A few dressed operators in place of all of T1 and T2: 4 electrons in 7 orbitals of vinyllithium with its Li–C2–C3–H5 dihedral at 20°

Vinyllithium (C₂H₃Li, SMILES [Li]C=C, with its heavy atoms numbered from the left), turned about its C2–C3 bond so that the dihedral Li–C2–C3–H5 is 20° (from 0°). Bond lengths in Å: Li–C2 1.88; C2–C3 1.33. We keep 4 electrons in 7 localized RHF/6-31G orbitals, and freeze the other 14. Filled in the mean field: 1 = σ(Li–C2), 2 = π(C2–C3). Empty: 3 = sp(Li), 4 = p(Li), 5 = p′(Li), 6 = σ*(Li–C2), 7 = π*(C2–C3).

H = Σ h_pq E_pq + ½ Σ (pq|rs)(E_pq E_rs − δ_qr E_ps), where E_pq = a_p†a_q + b_p†b_q, and a and b annihilate up and down electrons. Our bounds are for this finite model, defined by these rounded integrals, with h_pq = h_qp, (pq|rs) = (qp|rs) = (rs|pq) and all others zero. Repulsion integrals under 8 were replaced by their mean field. All energies are in millihartree.
h11 = −1640, h22 = −1429, h33 = −623, h44 = −690, h55 = −678, h66 = −815, h77 = −1251, h12 = 16, h13 = 45, h15 = 52, h16 = 218, h24 = 97, h25 = 56, h27 = −174, h35 = 24, h36 = −92, h37 = −3, h45 = −15, h46 = 7, h47 = −5, h56 = 7, h57 = 23, h67 = 9
(11|11) = 574, (11|22) = 355, (11|33) = 178, (11|44) = 216, (11|55) = 210, (11|66) = 334, (11|77) = 425, (22|22) = 427, (22|33) = 147, (22|44) = 186, (22|55) = 187, (22|66) = 248, (22|77) = 446, (33|33) = 268, (33|44) = 203, (33|55) = 206, (33|66) = 171, (33|77) = 148, (44|44) = 214, (44|55) = 191, (44|66) = 197, (44|77) = 190, (55|55) = 214, (55|66) = 191, (55|77) = 188, (66|66) = 249, (66|77) = 275, (77|77) = 507
(12|12) = 22, (16|16) = 61, (17|17) = 38, (24|24) = 13, (26|26) = 9, (27|27) = 129, (34|34) = 29, (35|35) = 31, (45|45) = 12, (46|46) = 27, (47|47) = 9, (56|56) = 22, (67|67) = 8
(11|13) = −21, (11|15) = −17, (11|16) = −109, (11|24) = −24, (11|25) = −15, (11|27) = 108, (11|36) = 18, (11|47) = −18, (11|57) = −12, (22|13) = −12, (22|15) = −18, (22|16) = −55, (22|24) = −49, (22|25) = −27, (22|27) = −15, (22|35) = −12, (22|36) = 10, (22|45) = 8, (22|47) = 8, (22|56) = −20, (33|16) = 9, (33|24) = 9, (33|27) = 8, (44|27) = 12, (44|36) = 12, (55|36) = 12, (66|16) = −35, (66|27) = 47, (66|36) = 13, (77|13) = −16, (77|15) = −19, (77|16) = −85, (77|23) = 8, (77|24) = −55, (77|25) = −31, (77|27) = 27, (77|35) = −9, (77|36) = 11, (77|45) = 8, (77|56) = −14
(12|17) = 27, (12|46) = 11, (12|67) = −8, (14|46) = 11, (15|56) = 9, (16|24) = 15, (16|25) = 8, (16|27) = −36, (16|47) = 10, (17|46) = 12, (17|67) = −13, (24|27) = 8, (26|46) = 8, (27|47) = −31, (27|56) = 12, (27|57) = −17, (34|46) = 17, (35|56) = 16

Can we bound the energy E of the lowest singlet to within 0.5 with a few well-chosen sums of cubic operators? The variational 2-RDM (two-electron reduced density matrix) lower bound, or bootstrap, is a semidefinite program. Its unknowns are the one- and two-body moments (expectation values), and it minimizes ⟨H⟩ under conditions that the true state meets. The moments that it finds, the minimizer, need not be those of any state. They can be taken real, and averaged over spin rotations. We start with the sum rules ⟨N⟩ = 4, ⟨E_pq N⟩ = 4⟨E_pq⟩ and ⟨S²⟩ = 0, and with ⟨O†O⟩ ≥ 0 for every O that removes two electrons (the P condition), adds two (Q) or moves one (G). The three-index conditions T1 and T2 are large, so we impose them only on a few chosen operators, such as eigenvectors of their matrices at the current minimizer. Each can give a separate inequality, or a row of a small matrix, which covers their combinations too. At each step we try further conditions, shortlist them by their results, and from that list keep the cheapest that meets the target, or else the cheapest that gains at least half as much as the best.

For orbital 1, say, α1 = a1†a1, β1 = b1†b1, α1′ = 1 − α1, n1 = E11, m1 = 2 − n1, S1 is its spin, and z1 projects on zero occupation. A configuration lists the number of electrons in each orbital. The upper bound comes from a truncated configuration-interaction (CI) trial state, here multireference CISD (up to two electrons moved from 2200000 or 2000002), at −3797.23. Its main configurations, with their weights rounded down, are 2200000 95.0%, 2000002 3.1%, 1100011 0.48%, 0200020 0.40%, 1200010 0.16%, 2001001 0.16%. We build several such states with the help of full CI, which is affordable here, and pick one with a small error. Full CI also guides the search, by showing how much is left to gain. Numbers are computed in floating point unless they are called proved. Proved bounds are rounded outwards. Unproved energies and gains can be off by 1 in their last digit, as we round them so that they add up. Working uses the printed numbers, an expectation value given without working uses the unrounded moments, and a 0 may be a small number rounded.

Step 1. P, Q and G give −3799.19, which leaves a gap of 1.96. We show a few of the moments, rounded, in units of 10⁻⁴. We mostly pick ones that differ a lot from the trial state's, or that a test below depends on.
moment | meaning | trial state | minimizer
m1 | holes in σ(Li–C2) | 214 | 298
n6 | electrons in σ*(Li–C2) | 178 | 231
m1m2 | holes in σ(Li–C2) times holes in π(C2–C3) | 89 | 257
m1n6 | holes in σ(Li–C2) times electrons in σ*(Li–C2) | 266 | 358
m1n7 | holes in σ(Li–C2) times electrons in π*(C2–C3) | 123 | 254
E71² | a pair from σ(Li–C2) to π*(C2–C3) | −704 | −960
E72² | a pair from π(C2–C3) to π*(C2–C3) | −3495 | −3566
Against the trial state, the minimizer changes the terms of H that move no electrons by +4.24. Among the others, it saves most on moving a pair from σ(Li–C2) to π*(C2–C3) (−0.97), then a pair from π(C2–C3) to π*(C2–C3) (−0.91), then a pair from σ(Li–C2) to σ*(Li–C2) (−0.84).
With K = n3 + n4 + n5 + n6 + n7 electrons excited, ⟨K(K − 1)⟩/⟨K⟩ would be 1 for double excitations alone. It is 1.00 in the trial state and 1.26 in the minimizer, whose excitations come in larger bunches.

Erdahl's T1 condition is ⟨O†O + OO†⟩ ≥ 0 for any sum O of products of three annihilators. The three-body terms cancel. T2 is like T1, but for products of a creator followed by two annihilators.
We count one eigenvector for each spin multiplet, and mark the quartets with a star. T1's lowest eigenvalues are −40, −32, −25, −19, −16, −15, −11, −8.9, −8.5, −3.1, −2.2, −1.7, −0.5. T2's lowest eigenvalues are −62, −58, −50, −48, −46, −44, −41, −40, −39, −37, −36, −34*, −31*. The lowest eigenvector of T2 begins 0.49 a1†b2a2 − 0.33 b7†b7b2 + 0.26 a6†a7b2 − 0.26 a6†b7a2 − 0.23 a7†a7b2. These terms carry 54% of its weight, and on their own give ⟨O†O + OO†⟩ = 167, so the small terms are what makes it negative.

To find the numbered tests, we scan thousands of simple three-index inequalities at the minimizer, and pick a few that it breaks, favouring short ones with a large estimated gain.

(1) This tests the amplitude for moving a pair from σ(Li–C2) to π(C2–C3) with the T2 operators u = b2†a1a6, v = b1†a1a2 and w = b1†a2a6, writing (u,v) for ⟨u†v + vu†⟩.
(u,u) = ⟨α1β2′α6 + α1′β2α6′⟩ = ⟨½ m1 − ¼ m1m2 − ¼ m1n6 + ¼ m2n6 + ⅓ S1·S2 + ⅓ S1·S6 + ⅓ S2·S6⟩ = ½(298) − ¼(257) − ¼(358) + ¼(161) + ⅓(−13) + ⅓(−77) + ⅓(9) = 8.5
(v,v) = ⟨α1β1′α2 + α1′β1α2′⟩ = ⟨½ m1 − z1 + ⅔ S1·S2⟩ = ½(298) − 87 + ⅔(−13) ≈ 53
(w,w) = ⟨β1′α2α6 + β1α2′α6′⟩ = ⟨½ m2 − ¼ m1m2 + ¼ m1n6 − ¼ m2n6 + ⅓ S1·S2 + ⅓ S1·S6 + ⅓ S2·S6⟩ = ½(813) − ¼(257) + ¼(358) − ¼(161) + ⅓(−13) + ⅓(−77) + ⅓(9) = 364.5
(u,v) = ⟨−a6†b1†b2a2⟩ = ⟨−½ E12E62⟩ = −½(2) = −1
(u,w) = ⟨−a2†b2†b1a1⟩ = ⟨−½ E21²⟩ = −½(174) = −87
(v,w) = ⟨−a6†a1β1′ + a6†a1α2′⟩ = ⟨−½ E61m1 + ⅙ E61m2 + ⅙ E62E21⟩ = −½(−78) + ⅙(136) + ⅙(57) ≈ 71
For O = 4u − v + w, (O,O) = 16(8.5) + 53 + 364.5 − 8(−1) + 8(−87) − 2(71) = −276.5, which is impossible. The trial state gives 124.

T2′ extends T2 by letting each of its two squares add its own single annihilators, on any of the same orbitals, to O. Three sets in braces give the orbitals for each of O's three factors. Eigenvectors halfway to the trial state are taken at the mean of its moments and the minimizer's. Hastings's perturbative operators are [T, a_p] for empty p and [T†, a_p] for filled p, where T = ½ Σ (pi|qj) E_pi E_qj/(ε_i + ε_j − ε_p − ε_q), over filled i, j and empty p, q, has the double excitations of first-order perturbation theory, and ε is the diagonal of the Fock matrix.
A condition's cost is its number of Lagrange multipliers: one for an equation or inequality, and r(r + 1)/2 for each spin block with r rows, which makes 3724 for P, Q and G. Its gain is the rise in the bound when we add it and solve again.
To search for good orbitals for a type of condition, we estimate the gains of many choices, solve with up to three of the most promising, and list the best. Other candidates may just take the orbitals of a numbered test. In all we solve with 14 conditions, and list 12.
condition | cost | gain
lowest T1 eigenvector | 1 | 0.41
lowest T2 eigenvector | 1 | 0.67
(1) with any coefficients | 6 | 0.10
11 lowest T1 eigenvectors as separate inequalities | 11 | 0.75
11 lowest T2 eigenvectors as separate inequalities | 11 | 0.83
11 lowest T2 eigenvectors halfway to the trial state as one matrix | 56 | 1.13
11 lowest T1 eigenvectors as one matrix | 66 | 0.92
11 lowest T2 eigenvectors as one matrix | 66 | 0.99
14 lowest T1 eigenvectors as one matrix | 105 | 0.94
T2′ on the perturbative operators | 210 | 0.14
T2′ on the commutators [H, a_p] | 231 | 0.00
T1 on {2,7}{4,6,7}{1,2,4,7} | 423 | 0.66
We keep the lowest T2 eigenvector, and the gap falls to 1.29.

Step 2.
moment | meaning | trial state | minimizer
m1 | holes in σ(Li–C2) | 214 | 259
n6 | electrons in σ*(Li–C2) | 178 | 218
m2n7 | holes in π(C2–C3) times electrons in π*(C2–C3) | 1372 | 1449
E74 | an electron from p(Li) to π*(C2–C3) | 78 | 75
E61² | a pair from σ(Li–C2) to σ*(Li–C2) | −1308 | −1460

T1's lowest eigenvalues are −20, −18, −15, −12, −8.9, −7.9, −4.7, −3.7, −1.7, −0.9, −0.6, −0.5, −0.3. T2's lowest eigenvalues are −34, −31, −27, −25, −23, −22, −20, −20*, −19, −17, −17*, −16, −15*. The lowest eigenvector of T2 begins 0.36 a1†b7a2 − 0.35 a1†b2a2 − 0.33 a1†a7b2 + 0.30 a1†b1a1 − 0.25 a6†a7b2. These terms carry 51% of its weight, and on their own give ⟨O†O + OO†⟩ = 900.

(2) This tests the amplitude for moving a pair from σ(Li–C2) to π(C2–C3) with the T1 operators u = a2b2a7, v = a1b1a7 and w = a2b2a4.
(u,u) = ⟨α2β2α7 + α2′β2′α7′⟩ = ⟨½ n7 + z2 − ½ m2n7⟩ = ½(760) + 358 − ½(1449) = 13.5
(v,v) = ⟨α1β1α7 + α1′β1′α7′⟩ = ⟨½ n7 + z1 − ½ m1n7⟩ = ½(760) + 76 − ½(145) = 383.5
(w,w) = ⟨α2β2α4 + α2′β2′α4′⟩ = ⟨½ n4 + z2 − ½ m2n4⟩ = ½(54) + 358 − ½(76) = 347
(u,v) = ⟨a2†b2†b1a1⟩ = ⟨½ E21²⟩ = ½(136) = 68
(u,w) = ⟨a7†a4 − a7†a4α2′ − a7†a4β2′⟩ = ⟨½ E74 − ½ E74m2⟩ = ½(75) − ½(182) = −53.5
(v,w) = 0
For O = 6u − v + w, (O,O) = 36(13.5) + 383.5 + 347 − 12(68) + 12(−53.5) − 2(0) = −241.5, which is impossible. The trial state gives 102.

We solve with 12 conditions, and list 10.
condition | cost | gain
(2) with any coefficients | 6 | 0.02
11 lowest T1 eigenvectors as separate inequalities | 11 | 0.29
11 lowest T2 eigenvectors as separate inequalities | 11 | 0.34
8 lowest T1 eigenvectors halfway to the trial state as one matrix | 36 | 0.36
11 lowest T2 eigenvectors as one matrix | 48 | 0.42
11 lowest T2 eigenvectors halfway to the trial state as one matrix | 48 | 0.46
11 lowest T2 eigenvectors in one matrix with those kept | 58 | 0.47
11 lowest T1 eigenvectors as one matrix | 66 | 0.37
13 lowest T1 eigenvectors as one matrix | 91 | 0.38
T2 on {1,2,4,6,7}†{7}{1,2} | 265 | 0.07
We keep the 11 lowest T2 eigenvectors as separate inequalities, and the gap falls to 0.95.

Step 3.
moment | meaning | trial state | minimizer
m1 | holes in σ(Li–C2) | 214 | 241
n6 | electrons in σ*(Li–C2) | 178 | 204
m1n6 | holes in σ(Li–C2) times electrons in σ*(Li–C2) | 266 | 307
E61² | a pair from σ(Li–C2) to σ*(Li–C2) | −1308 | −1392
E61E72 | electrons from σ(Li–C2) to σ*(Li–C2) and from π(C2–C3) to π*(C2–C3) | 1346 | 1421

T1's lowest eigenvalues are −8.5, −6.9, −4.7, −3.9, −2.5, −2.2, −1.4, −1.0, −0.5, −0.3, −0.2, −0.1. T2's lowest eigenvalues are −14, −13, −13, −11, −10, −9.3*, −8.3, −7.9, −7.4, −6.9*, −6.3, −6.0, −5.2. The lowest eigenvector of T2 begins 0.51 b7†b7b2 − 0.32 a7†b7a7 + 0.30 a7†b7a2 + 0.21 a7†a7b2 − 0.18 a2†a7b2. These terms carry 53% of its weight, and on their own give ⟨O†O + OO†⟩ = 272.

condition | cost | gain
lowest T1 eigenvector | 1 | 0.04
11 lowest T1 eigenvectors as separate inequalities | 11 | 0.07
11 lowest T2 eigenvectors as separate inequalities | 11 | 0.14
22 lowest T2 eigenvectors as separate inequalities | 22 | 0.15
11 lowest T2 eigenvectors as one matrix | 48 | 0.22
11 lowest T1 eigenvectors as one matrix | 66 | 0.11
12 lowest T1 eigenvectors as one matrix | 78 | 0.11
T2 on {2,4,6,7}†{7}{1,2} | 172 | 0.00
11 lowest T2 eigenvectors in one matrix with those kept | 200 | 0.36
T2′ on the perturbative operators | 210 | 0.00
We keep the 11 lowest T2 eigenvectors as one matrix, and the gap falls to 0.73.

Step 4.
moment | meaning | trial state | minimizer
m1 | holes in σ(Li–C2) | 214 | 240
n4 | electrons in p(Li) | 38 | 50
n6 | electrons in σ*(Li–C2) | 178 | 198
E61² | a pair from σ(Li–C2) to σ*(Li–C2) | −1308 | −1363
E61E72 | electrons from σ(Li–C2) to σ*(Li–C2) and from π(C2–C3) to π*(C2–C3) | 1346 | 1400
Against the trial state, the minimizer changes the terms of H that move no electrons by +1.74. Among the others, it saves most on moving two electrons from σ(Li–C2) and π(C2–C3) to σ*(Li–C2) and π*(C2–C3) (−0.39), then a pair from σ(Li–C2) to σ*(Li–C2) (−0.33), then two electrons from σ(Li–C2) and π(C2–C3) to p(Li) and σ*(Li–C2) (−0.32).

T1's lowest eigenvalues are −6.7, −6.0, −3.9, −3.6, −2.0, −1.6, −1.0, −0.5, −0.4. T2's lowest eigenvalues are −10, −10, −9.0, −7.9, −6.9, −6.6, −6.4*, −5.7, −5.6*, −4.7, −4.4, −3.8*, −3.7.

We solve with 11 conditions, and list 9.
condition | cost | gain
lowest T1 eigenvector | 1 | 0.05
9 lowest T1 eigenvectors as separate inequalities | 9 | 0.07
11 lowest T2 eigenvectors as separate inequalities | 11 | 0.11
6 lowest T1 eigenvectors halfway to the trial state as one matrix | 21 | 0.08
11 lowest T2 eigenvectors halfway to the trial state as one matrix | 42 | 0.14
9 lowest T1 eigenvectors as one matrix | 45 | 0.08
11 lowest T2 eigenvectors as one matrix | 48 | 0.13
T1 on {1}{1,2,7}{2,3,6,7} | 151 | 0.00
11 lowest T2 eigenvectors in one matrix with those kept | 427 | 0.23
We keep the 11 lowest T2 eigenvectors in one matrix with those kept, and the gap falls to 0.50.

These four additions cost 487, and meet the target, to these digits. Leaving out each addition in turn would lose 0.00, 0.00, 0.00 and 0.23. For comparison, P, Q and G would leave 0.70 with all of T1 at a cost of 6958, or 0.31 with all of T2′ at a cost of 74781.

For the conditions that we kept, the Lagrange multipliers write H as a constant plus terms with nonnegative expectation values (a sum-of-squares certificate, too long to print). Rounding them and the trial state, checking in exact arithmetic and rounding the result outwards proves −3797.74 ≤ E ≤ −3797.23. Strictly, that window is slightly wider than the target.
Evaluating the certificate in the trial state shows where the remaining gap is, rounded so as to add up: 0.12 in P, 0.02 in Q, 0.20 in G and 0.16 in step 4's addition. The other conditions have under 0.01 each. Full CI gives −3797.52, so 0.29 of the gap is the trial state's own error.